A massless particle in a sum of two powers in two dimensions: local-energy bounds for a nonlocal operator

In the continuum in two dimensions (ħ = c = 1), H = |p| + V(r), where |p| = √(−∇²) and V = r + 4√r. Bound the lowest level E for m = 0, |m| = 1 and |m| = 3. Gaps are relative to the kinetic energy.

Bounds are rounded outwards (lower ones down, upper ones up). Gaps come from the printed numbers.

Dividing out r^|m| turns each sector into the radial problem in D = 2 + 2|m| dimensions. The kernel of |p| is negative off the diagonal, so Barta's inequality survives: E ≥ inf L, with L = V + (|p|ψ)/ψ, for any positive ψ. Take ψ = z^h Q(z), with z = a²/(a² + r²), h = (D + 1)/2 and a polynomial Q. Since z^h is the Poisson kernel, |p| acts on it by a derivative in a, and further derivatives give |p|z^(h+j) = z^h Tⱼ(z)/a, with T₀ = 2hz − 1 and Tⱼ₊₁ = Tⱼ + [Tⱼ/2 − (1 − z)(hTⱼ + zTⱼ′)]/(h + j). For each number of terms, a is chosen anew and linear programs choose Q, which is rounded to integers, and interval arithmetic proves each infimum. The tables show L at a few radii, the Ritz upper bound from the same functions, and the gap between the two bounds.

For m = 0, D = 2, and the recursion starts with T₀ = −1 + 3z, T₁ = −1/3 − 2z + 5z², T₂ = −1/5 − 3z/5 − 3z² + 7z³ and T₃ = −1/7 − 12z/35 − 6z²/7 − 4z³ + 9z⁴.
- a = 0.5 and Q = 1 give L = V + (−2 + 6z) ≥ 4, tightest at r ≈ 0 and 0.77. This ψ has ⟨|p|⟩ = 2 and ⟨V⟩ ≈ 2.7489.
- a = 0.4 and Q = 28 − 37z + 19z² give L = V + (−292 + 2199z − 3630z² + 1995z³)/(6Q) ≥ 4.52, tightest at r ≈ 0 and 0.79.
- a = 0.4 and Q = 44 − 39z − 104z² + 318z³ − 319z⁴ + 115z⁵ give L ≥ 4.616, tightest at r ≈ 0, 0.18, 0.38 and 0.78.
- With two or four terms the search removed under 15% of the error, so no bound is listed.
terms | L(0.08) | L(0.25) | L(0.5) | L(1) | L(2.5) | lower | upper | gap | lower bound's time
1 | 5.06 | 5.05 | 4.33 | 4.20 | 7.06 | 4 | 4.749 | 44% | 4 ms
3 | 5.21 | 4.54 | 4.66 | 4.62 | 7.35 | 4.52 | 4.713 | 11% | 0.1 s
6 | 5.019 | 4.653 | 4.645 | 4.703 | 7.356 | 4.616 | 4.7003 | 4.9% | 0.2 s
With up to eight terms Ritz reaches 4.6967, which leaves a gap of 4.7% of the kinetic energy, itself about 1.71.

For |m| = 1, D = 4, and the recursion starts with T₀ = −1 + 5z, T₁ = −1/5 − 2z + 7z², T₂ = −3/35 − 3z/7 − 3z² + 9z³ and T₃ = −1/21 − 4z/21 − 2z²/3 − 4z³ + 11z⁴.
- a = 0.6 and Q = 1 give L = V + (−5 + 25z)/3 ≥ 5.53, tightest at r ≈ 1.0. This ψ has ⟨|p|⟩ = 10/3 and ⟨V⟩ ≈ 3.3532.
- a = 0.6 and Q = 3 − z give L = V + (−14 + 85z − 35z²)/(3Q) ≥ 5.73, tightest at r ≈ 1.1.
- a = 0.6 and Q = 13 − 21z + 11z² give L = V + (−341 + 3580z − 6300z² + 3465z³)/(21Q) ≥ 6.32, tightest at r ≈ 0.36 and 1.1.
- a = 0.6 and Q = 31 − 59z + 45z² − 10z³ give L = V + (−2371 + 26840z − 56840z² + 46725z³ − 11550z⁴)/(63Q) ≥ 6.35, tightest at r ≈ 0, 0.44 and 1.0.
- a = 0.6 and Q = 152 − 169z − 427z² + 1316z³ − 1296z⁴ + 456z⁵ give L ≥ 6.398, tightest at r ≈ 0.28 and 0.54.
terms | L(0.15) | L(0.4) | L(0.8) | L(1.5) | L(4) | lower | upper | gap | lower bound's time
1 | 7.88 | 7.03 | 5.71 | 5.88 | 10.52 | 5.53 | 6.687 | 48% | 4 ms
2 | 7.37 | 6.98 | 5.90 | 6.06 | 10.64 | 5.73 | 6.476 | 31% | 90 ms
3 | 7.08 | 6.34 | 6.41 | 6.59 | 10.99 | 6.32 | 6.457 | 5.7% | 0.1 s
4 | 7.219 | 6.365 | 6.383 | 6.646 | 11.035 | 6.35 | 6.4555 | 4.4% | 0.2 s
6 | 6.756 | 6.418 | 6.417 | 6.652 | 10.989 | 6.398 | 6.4461 | 2.0% | 0.2 s
With up to eight terms Ritz reaches 6.4443, which leaves a gap of 1.9% of the kinetic energy, itself about 2.39.

For |m| = 3, D = 8, and the recursion starts with T₀ = −1 + 9z, T₁ = −1/9 − 2z + 11z², T₂ = −1/33 − 3z/11 − 3z² + 13z³ and T₃ = −5/429 − 12z/143 − 6z²/13 − 4z³ + 15z⁴.
- a = 1 and Q = 1 give L = V + (−1 + 9z) ≥ 8, tightest at r = 0. This ψ has ⟨|p|⟩ = 4 and ⟨V⟩ ≈ 4.7567.
- a = 1 and Q = 3 + z give L = V + (−28 + 225z + 99z²)/(9Q) ≥ 8.09, tightest at r ≈ 1.5.
- a = 1 and Q = 25 − 46z + 26z² give L = V + (−2047 + 30681z − 57816z² + 33462z³)/(99Q) ≥ 8.572, tightest at r ≈ 0.74 and 1.3.
- a = 1 and Q = 16 + 675z − 2925z² + 5132z³ − 4251z⁴ + 1379z⁵ give L ≥ 8.607, tightest at r ≈ 0.93 and 1.5.
- With four terms the search removed under 15% of the error, so no bound is listed.
terms | L(0.2) | L(0.6) | L(1.2) | L(3) | L(6) | lower | upper | gap | lower bound's time
1 | 9.64 | 9.32 | 8.27 | 9.83 | 15.04 | 8 | 8.757 | 23% | 5 ms
2 | 9.84 | 9.38 | 8.22 | 9.77 | 15.00 | 8.09 | 8.639 | 17% | 0.1 s
3 | 9.862 | 8.632 | 8.579 | 10.161 | 15.263 | 8.572 | 8.6356 | 2.0% | 0.2 s
6 | 10.519 | 8.624 | 8.618 | 9.629 | 14.156 | 8.607 | 8.6257 | 0.57% | 0.5 s
With up to eight terms Ritz reaches 8.6256, which leaves a gap of 0.57% of the kinetic energy, itself about 3.26.

The step from m = 0 to |m| = 1 is between 1.70 and 1.83.